Lowest level of a polyomino of 16 squares with free, attractive and hard walls

A B C · ·
D E F G H
I J K L M
N O P · ·

In the union of these 16 unit squares, a particle has the energy ∫|∇ψ|² + ∮αψ², so that ∂ψ/∂n + αψ = 0 on the boundary. Here α = ∞ (hard, ψ = 0) along the top of ABC and the right of P; α = −1.5 along the left of ADIN, the right of C and the bottom of LM; and α = 0 (free, or Neumann) on every other wall. Bound the lowest eigenvalue λ, in the continuum, and decide its sign. Where is the coarse lower bound's slack?

Bounds are rounded outwards (lower ones down, upper ones up). Gaps come from the printed numbers.

Along a straight run of squares, the energy per unit probability is at least the lowest level of an interval with the same length and end coefficients.

direction | runs | length | α at the ends | level ≥
along x | ABC | 3 | −1.5, −1.5 | −2.3431
along x | DEFGH, IJKLM | 5 | −1.5, 0 | −2.2501
along x | NOP | 3 | −1.5, ∞ | −2.2489
along y | ADIN, BEJO, CFKP | 4 | 0, ∞ | 0.1542
along y | GL, HM | 2 | −1.5, 0 | −2.2718

No square's two runs are cheaper than G's, so slicing gives λ ≥ −4.5219.

From above, try a piecewise bilinear ψ with these corner values:

 0  0  0  0  ·  ·
 8  2  0  0  0  0
14  3  1  0  0  0
18  4  1  0  0  0
20  4  1  0  ·  ·

Summed over A to P, ∫|∇ψ|² = (240 + 16 + 0 + 532 + 30 + 4 + 0 + 0 + 984 + 40 + 6 + 0 + 0 + 1360 + 54 + 6)/6 = 1636/3 and ∫ψ² = (336 + 16 + 0 + 1900 + 96 + 4 + 0 + 0 + 3912 + 202 + 12 + 0 + 0 + 5440 + 252 + 12)/36 = 6091/18. The integral of ψ² is 764 where α = −1.5. So λ ≤ −10812/6091 ≤ −1.775.

Hersch's method gives each shared edge its own number p, and adds p∫ψ² over that edge to the energy on one side and −p∫ψ² on the other, which changes nothing in total. Each square then separates into intervals with these Robin coefficients at their ends (α at walls), and λ is at least the lowest square's level. The table gives each interval's two coefficients and its ground state, with rounded constants and coordinates measured within the square, and adds up the exact levels, each rounded down.

square | x ends: ground state | y ends: ground state | level ≥
A | (−1.5, 1.487): cosh(1.50(1−x) + 2.7) | (−0.947, ∞): sin(0.397(1−y)) | −2.2521 + 0.1573 = −2.0948
B | (−1.487, 1.365): cosh(1.49(1−x) + 1.6) | (−0.954, ∞): sin(0.370(1−y)) | −2.2314 + 0.1367 = −2.0947
C | (−1.365, −1.5): cosh(1.93x − 0.88) | (−0.393, ∞): sin(1.27(1−y)) | −3.7109 + 1.6151 = −2.0958
D | (−1.5, 1.493): cosh(1.50(1−x) + 3.0) | (−0.392, 0.947): sin(0.393(1−y) + 0.39) | −2.2512 + 0.1548 = −2.0964
E | (−1.493, 1.241): cosh(1.51(1−x) + 1.2) | (−0.381, 0.954): sin(0.419(1−y) + 0.41) | −2.2719 + 0.1755 = −2.0964
F | (−1.241, 0.541): cosh(1.32(1−x) + 0.44) | (−0.529, 0.393): cosh(0.600(1−y) + 0.78) | −1.7363 − 0.3599 = −2.0962
G | (−0.541, −0.109): cosh(0.863(1−x) − 0.13) | (−0.955, 0): cosh(1.16(1−y)) | −0.7450 − 1.3507 = −2.0957
H | (0.109, 0): cos(0.324(1−x)) | (−1.338, 0): cosh(1.48(1−y)) | 0.1051 − 2.2001 = −2.0950
I | (−1.5, 1.496): cosh(1.50(1−x) + 3.3) | (−0.162, 0.392): cos(0.393y + 0.39) | −2.2507 + 0.1545 = −2.0962
J | (−1.496, 1.447): cosh(1.50(1−x) + 2.0) | (−0.158, 0.381): cos(0.389y + 0.39) | −2.2459 + 0.1514 = −2.0945
K | (−1.447, −0.594): cosh(1.68(1−x) − 0.37) | (0.248, 0.529): cos(0.845y − 0.29) | −2.8099 + 0.7138 = −2.0961
L | (0.594, −0.192): cos(0.503x − 0.87) | (−1.5, 0.955): cosh(1.53(1−y) + 0.73) | 0.2534 − 2.3497 = −2.0963
M | (0.192, 0): cos(0.425(1−x)) | (−1.5, 1.338): cosh(1.51(1−y) + 1.4) | 0.1803 − 2.2766 = −2.0963
N | (−1.5, 1.501): sinh(1.50(1−x) + 4.0) | (0, 0.162): cos(0.392y) | −2.2499 + 0.1536 = −2.0963
O | (−1.501, 1.545): sinh(1.50(1−x) + 2.1) | (0, 0.158): cos(0.387y) | −2.2462 + 0.1500 = −2.0962
P | (−1.545, ∞): sinh(1.35(1−x)) | (0, −0.248): cosh(0.520y) | −1.8243 − 0.2700 = −2.0943

Hence λ ≥ −2.0964, set by D and E. Subdividing tightens this. Each row below uses the optimal p on its grid for the lower bound, and Rayleigh–Ritz with piecewise biquadratic functions for the upper one. The best trial state's kinetic energy is 2.41. Graded parts grow as 1:3:5:… from both ends.

parts per side | numbers p | functions | lower | upper | gap/kinetic energy | time
1 | 23 | 73 | −2.0962 | −2.0825 | 0.57% | 6 ms
2 equal | 110 | 275 | −2.0958 | −2.0943 | 0.062% | 20 ms
4 graded | 476 | 1063 | −2.09557 | −2.09518 | 0.016% | 50 ms
8 graded | 1976 | 4175 | −2.095484 | −2.095395 | 0.0037% | 0.2 s
16 graded | 8048 | 16543 | −2.095451 | −2.095420 | 0.0013% | 0.9 s

The attraction pulls λ below zero, which the bilinear trial state is the first to prove.

With undivided squares, the best p makes all 16 levels equal, and their Lagrange multipliers act as probabilities. On the best trial state the 16 inequalities have a total slack of −2.095420 − (−2.0962) ≈ 0.00078. The shares, uncertified, are:

square | multiplier | trial probability | slack
N | 44.9% | 45.1% | 0.1%
I | 32.5% | 32.6% | 0.1%
D | 14.9% | 14.9% | 0.1%
A | 2.4% | 2.4% | <0.1%
O | 2.2% | 2.2% | 0.8%
J | 1.6% | 1.6% | 0.9%
E | 0.8% | 0.8% | 2.3%
P | 0.1% | 0.1% | 9.6%
K | 0.1% | 0.1% | 49.8%
F | 0.1% | <0.1% | 5.0%
L | 0.1% | <0.1% | 23.6%
C | <0.1% | <0.1% | 5.4%
G | <0.1% | <0.1% | 1.9%
the other three together | 0.3% | 0.2% | 0.4%